Three proposed lower bounds for masses 2, 1 and ∞ and charges −1, −1 and 2

In the 3D continuum (ħ = 1), three particles with masses 2, 1 and ∞ and charges −1, −1 and 2 have
H = p₁²/4 + p₂²/2 + 1/r₁₂ − 2/r₁₃ − 2/r₂₃.
E is the bottom of the spectrum, with particle 3 fixed.
Test these claims.
(a) The state exp(−4r₁₃ − 2r₂₃) minimizes the rest of H, and any change to it costs energy, so adding its repulsion gives E ≥ −6 + 44/27.
(b) The exact ground state has ⟨1/r₁₂⟩ ≥ 1/(⟨r₁₃⟩ + ⟨r₂₃⟩), and 1s orbitals have ⟨r⟩ = 3/8 and 3/4, so E ≥ −6 + 1/(3/8 + 3/4).
(c) In exp(−4r₁₃ − 2r₂₃), H has a mean of −4.37037 and a variance of 1.978. The continuum starts at −4, so by Temple's inequality E ≥ −4.37037 − 1.978/(4.37037 − 4).

Final and intermediate bounds are rounded outwards (lower ones down, upper ones up) unless marked otherwise, with their coefficients rounded in the safe direction and a claim's variance up. The gap comes from the printed bounds.

1. A trial state. Any state's mean energy bounds E from above. Put r₁₂ = x + y, r₁₃ = x + z, r₂₃ = y + z, with volume r₁₂r₁₃r₂₃ dx dy dz. For the weight exp(−αx − βy − γz), let Π = αβγ. In units of 1/Π³, the overlap (the integral of 1) is 2(α + β + γ)(αβ + αγ + βγ) − 4Π, and the integral of 1/r₁₂ is 2α²β² + (α + β + γ)Π. By parts, ψ = e^(−F) has ⟨p²⟩ = ⟨∇²F⟩/2. Take ψ = exp(r₁₂/2 − 6r₁₃ − 5r₂₃/2).
ψ² has (α, β, γ) = (11, 4, 17), Π = 748 and overlap 2·32·299 − 4·748 = 16144. 1/r₁₂ gives 2·44² + 23936 = 27808, 1/r₁₃ gives 2·187² + 23936 = 93874 and 1/r₂₃ gives 2·68² + 23936 = 33184.
Then p₁² gives −(1/2)·27808 + 6·93874 = 549340 and p₂² gives −(1/2)·27808 + (5/2)·33184 = 69056. The kinetic energy is (1/4)·549340 + (1/2)·69056 = 171863 and the net attraction is −27808 + 2·93874 + 2·33184 = 226308.
Multiplying the exponents by λ gives ⟨H⟩ ≤ 10.646λ² − 14.018λ. At λ ≈ 0.6584, E ≤ −14.018²/(4·10.646) ≤ −4.614.

2. A bound that holds. Without 1/r₁₂ the ground state is exp(−4r₁₃ − 2r₂₃), at −4 − 2 = −6, and the next level is 3/2 higher. The bare ground state has ⟨r₁₂⟩ = 3/8 + 3/4 − (3·4² + 7·4·2 + 3·2²)/(2·6³) = 185/216, so by Cauchy–Schwarz 1/r₁₂ is at least 1/(185/216) times its projector. That lifts this one state and leaves the next level where it is.
E ≥ −6 + min(1/(185/216), 3/2) = −894/185 ≥ −4.833.

3. The claims.
(a) comes to −4.371 (rounded down), and is false: the trial state lies at least 0.243 below it. A small change costs only at second order, and lowers the repulsion at first order. First-order perturbation theory is an upper bound.
(b) comes to −5.111 (rounded up). That's true, as E ≥ −4.833, but the argument fails. Those radii belong to the bare orbitals, and nothing here bounds the exact state's.
(c) comes to −9.710 (rounded up). That's true, as E ≥ −4.833, but the argument fails. Temple needs a lower bound on the second level, and the tail −1/r puts infinitely many levels below −4. Dropping the repulsion proves only that the second level is at least −9/2.

Result: −4.833 ≤ E ≤ −4.614. The gap is 4.7% of the trial state's total binding, 4.614.